Quantum Max Cut on a graph with 7 vertices and 12 edges

On 7 qubits, hᵢⱼ = (1 − SWAPᵢⱼ)/2 projects on a singlet. Bound the top eigenvalue λ of Σ hᵢⱼ over the 12 edges 1–2, 1–6, 2–3, 2–4, 2–7, 3–4, 4–5, 4–6, 4–7, 5–6, 5–7, 6–7.

Bounds are rounded outwards (lower ones down, upper ones up). Percentages come from the printed bounds, and the share of λ that the matching achieves is rounded down.

Any state's score bounds λ from below. A maximum cut, {1,3,5,7} | {2,4,6}, misses 2–4, 4–6, 5–7, and scores 9/2 as a product state. Singlets on the matching 2–7, 3–4, 5–6 leave 1/4 on the other edges, and score 3 + 9/4 = 5.25.

From above, a star of d edges has Σh ≤ (d+1)/2, so the positive parts of 2⟨h⟩ − 1 form a fractional matching. Its dual, yᵢ + yⱼ ≥ 1 with y = 1/2 on every vertex, gives λ ≤ (12 + 3.5)/2 = 7.75.

Squares of Hermitian operators are nonnegative, and expand by h² = h and {hᵢⱼ, hᵢₖ} = (hᵢⱼ + hᵢₖ − hⱼₖ)/2.
  (7 − 4h₁₂ − 5h₁₆)² = 49 − 30h₁₂ − 35h₁₆ − 10h₂₆, weight 18
  (9 − 5h₁₂ − 3h₂₃ − 6h₂₇)² = 81 − 42.5h₁₂ − 28.5h₂₃ − 48h₂₇ − 7.5h₁₃ − 15h₁₇ − 9h₃₇, weight 5
  (5 − 2(h₃₄ + h₄₆ + h₄₇) − 3h₄₅)² = 25 − 9(h₃₄ + h₄₆ + h₄₇) − 12h₄₅ − 3(h₃₅ + h₅₆ + h₅₇) − 2(h₃₆ + h₃₇ + h₆₇), weight 14
  (7 − 3(h₁₆ + h₄₆ + h₆₇) − 4h₅₆)² = 49 − 18(h₁₆ + h₄₆ + h₆₇) − 22h₅₆ − 4.5(h₁₄ + h₁₇ + h₄₇) − 6(h₁₅ + h₄₅ + h₅₇), weight 7
  (10 − 4h₂₇ − 5(h₄₇ + h₆₇) − 6h₅₇)² = 100 − 32h₂₇ − 37.5(h₄₇ + h₆₇) − 42h₅₇ − 10(h₂₄ + h₂₆) − 12h₂₅ − 15(h₄₅ + h₅₆) − 12.5h₄₆, weight 16
  (3 − 2(h₂₃ + h₂₄ + h₃₄))² = 9 − 6(h₂₃ + h₂₄ + h₃₄), weight 102
  (3 − 2(h₄₅ + h₄₆ + h₅₆))² = 9 − 6(h₄₅ + h₄₆ + h₅₆), weight 51
The weighted sum is ≥ 0, with constant 18×49 + 5×81 + 14×25 + 7×49 + 16×100 + 102×9 + 51×9 = 4957. Dropping non-edges, each coefficient of −h should reach 756:
  1–2: 18×30 + 5×42.5 = 752.5, short by 3.5
  1–6: 18×35 + 7×18 = 756
  2–3: 5×28.5 + 102×6 = 754.5, short by 1.5
  2–4: 16×10 + 102×6 = 772
  2–7: 5×48 + 16×32 = 752, short by 4
  3–4: 14×9 + 102×6 = 738, short by 18
  4–5: 14×12 + 7×6 + 16×15 + 51×6 = 756
  4–6: 14×9 + 7×18 + 16×12.5 + 51×6 = 758
  4–7: 14×9 + 7×4.5 + 16×37.5 = 757.5
  5–6: 14×3 + 7×22 + 16×15 + 51×6 = 742, short by 14
  5–7: 14×3 + 7×6 + 16×42 = 756
  6–7: 14×2 + 7×18 + 16×37.5 = 754, short by 2
Since h ≤ 1, λ ≤ (4957 + 43)/756 < 6.6138.

Diagonalization certifies 6.13404 ≤ λ ≤ 6.13405. Measured from the lower end, the stars are 26% off and these squares 7.8%. At level k of a hierarchy, a semidefinite program finds the best sum of squares of degree-k polynomials in Paulis or swaps:
  Pauli level 1 (21 moments): λ ≤ 7.8751, 28% off
  swap level 1 (126 moments): λ ≤ 6.2360, 1.7% off
  Pauli level 2 (126 moments): λ ≤ 6.1637, 0.48% off
  swap level 2 (231 moments, 2 s): λ ≤ 6.13405, <0.001% off

Uncertified ⟨h⟩ at swap level 1 (in brackets, the top eigenstate): 0.67 (0.68) on 1–2, 0.77 (0.78) on 1–6, 0.47 (0.41) on 2–3, 0.32 (0.33) on 2–4, 0.69 (0.72) on 2–7, 0.66 (0.61) on 3–4, 0.64 (0.79) on 4–5, 0.42 (0.31) on 4–6, 0.21 (0.21) on 4–7, 0.29 (0.21) on 5–6, 0.54 (0.37) on 5–7, 0.57 (0.70) on 6–7. The relaxation puts 7.633 on the 21 pairs within {1…7}, where a total spin ≥ 1/2 allows (7 − 1)(7 + 3)/8 = 7.5. That constraint alone gives 6.2020, closing 33% of the gap.

Total spin 7/2 scores 0. For each lower total spin S, the top eigenvalue, and its bound from swap level 1 with ⟨hS²⟩ = S(S+1)⟨h⟩ imposed:
  S = 5/2, irrep [6,1], dimension 7 − 1 = 6: 3.129; bound 3.130
  S = 3/2, irrep [5,2], dimension 21 − 7 = 14: 5.165; bound 5.198
  S = 1/2, irrep [4,3], dimension 35 − 21 = 14: 6.134; bound 6.184
Only S = 1/2 has a bound reaching λ.

By the printed squares alone, the matching achieves 5.25/6.6138 ≥ 79.3% of λ.